Seven quantum particles joined as a network of 13 bonds: bounds from springs

Seven distinguishable particles of mass 1 move in the two-dimensional continuum at zero total momentum. They are bonded along 12, 13, 16, 23, 24, 25, 26, 27, 36, 45, 46, 56, 67, and H = Σpᵢ²/2mᵢ + Σ_bonds v(r), with ħ = 1. Bound the ground-state energy E for v = −1/r and v = r⁴.

Bounds are rounded outwards (lower ones down, upper ones up), and the constants in their formulas in the safe direction; error margins can move even an exact value by one in its last digit. Percentages come from the printed numbers.

If the kinetic energy is at least Σap², with each p conjugate to its bond, then E is at least the sum of the lowest levels e(a) of ap² + v. The naive split divides each particle's 1/2m equally among its bonds. Any springs kr²/2 on the bonds give a split that wastes nothing: if their ground state has ⟨r²⟩ = D on a bond, then a = kD²/2 and p = Σₗ⟨rₗ·r⟩pₗ/⟨r²⟩ (optimized Hall–Post). In the tables D, a and e are rounded down in turn, and sums count each bond of a row. For k = 1 the normal modes' z = ω² solve (z − 2)²(z − 4)²(z − 7)² = 0, and are 2, 2, 4, 4, 7, 7, so Σω = ΣD ≈ 12.12.
bonds | naive a | D | a
12, 16, 23, 24, 25, 36, 46, 56 | 1/6 + 1/12 = 1/4 | 0.91568 | 0.41923
13, 45 | 1/6 + 1/6 = 1/3 | 0.99999 | 0.49999
26 | 1/12 + 1/12 = 1/6 | 0.75592 | 0.28570
27, 67 | 1/12 + 1/4 = 1/3 | 1.01924 | 0.51942

For v = −1/r, scaling gives e(a) = −1/a. The best springs obey k ∝ 1/D^(3/2), solved by iteration (0.07 s) and rounded.
bond | naive e | e at k = 1 | tuned k | D | a | e
12 (×8) | −4.000 | −2.386 | 0.7 | 1.1011 | 0.4243 | −2.357
13 (×2) | −3.000 | −2.001 | 0.58 | 1.2500 | 0.4531 | −2.208
26 | −6.000 | −3.501 | 1 | 0.8695 | 0.3780 | −2.646
27 (×2) | −3.000 | −1.926 | 0.49 | 1.3957 | 0.4772 | −2.096
Summing over bonds gives E ≥ −50.000 (naive), −30.443 (k = 1) and −30.110 (tuned k). Parabolas α + 2.33 kr²/2 that touch v lie above it, so envelope theory gives Σα + Σω ≤ −22.566 + 9.854 × √2.33, and E ≤ −7.524. A Gaussian with variances sD has ⟨H⟩ ≤ 2.4635/s − 15.262/√s, so E ≤ −23.637 at s = 0.104. Write it as exp(−ρ²/4s). Any function of this hyperradius ρ sees at most −0.82117∇² − 49.482/ρ in 12 dimensions, the operator that reproduces those terms, so E ≤ −24.642.
Thus −30.110 ≤ E ≤ −24.642. Relative to the best upper bound, the three splits fall short by 103%, 24% and 22%, and the envelope misses by 69%. Tuning the springs closes 6% of the gap left at k = 1.

For v = r⁴, scaling gives e(a) ≥ 2.34482 a^(2/3). The best springs obey k ∝ D, solved by iteration (0.08 s) and rounded.
bond | naive e | e at k = 1 | tuned k | D | a | e
12 (×8) | 0.930 | 1.31344 | 0.92 | 0.95265 | 0.41746 | 1.30974
13 (×2) | 1.127 | 1.47712 | 0.99 | 1.02328 | 0.51831 | 1.51298
26 | 0.710 | 1.01714 | 0.78 | 0.80064 | 0.24999 | 0.93051
27 (×2) | 1.127 | 1.51514 | 1 | 1.03166 | 0.53216 | 1.53982
Summing over bonds gives E ≥ 12.658 (naive), 17.50918 (k = 1) and 17.51403 (tuned k). Parabolas α + 2.58 kr²/2 that touch v lie below it, so envelope theory gives Σα + Σω ≥ −4.718 + 11.725 × √2.58, and E ≥ 14.115. A Gaussian with variances sD has ⟨H⟩ ≤ 2.9314/s + 96.995 s², so E ≤ 17.786 at s = 0.247. Functions of its hyperradius see at most −0.97714∇² + 0.57736 ρ⁴ in 12 dimensions, so E ≤ 17.703.
Thus 17.51403 ≤ E ≤ 17.703. Relative to the best upper bound, the three splits fall short by 28%, 1.1% and 1.1%, and the envelope misses by 20%. Tuning the springs closes 3% of the gap left at k = 1.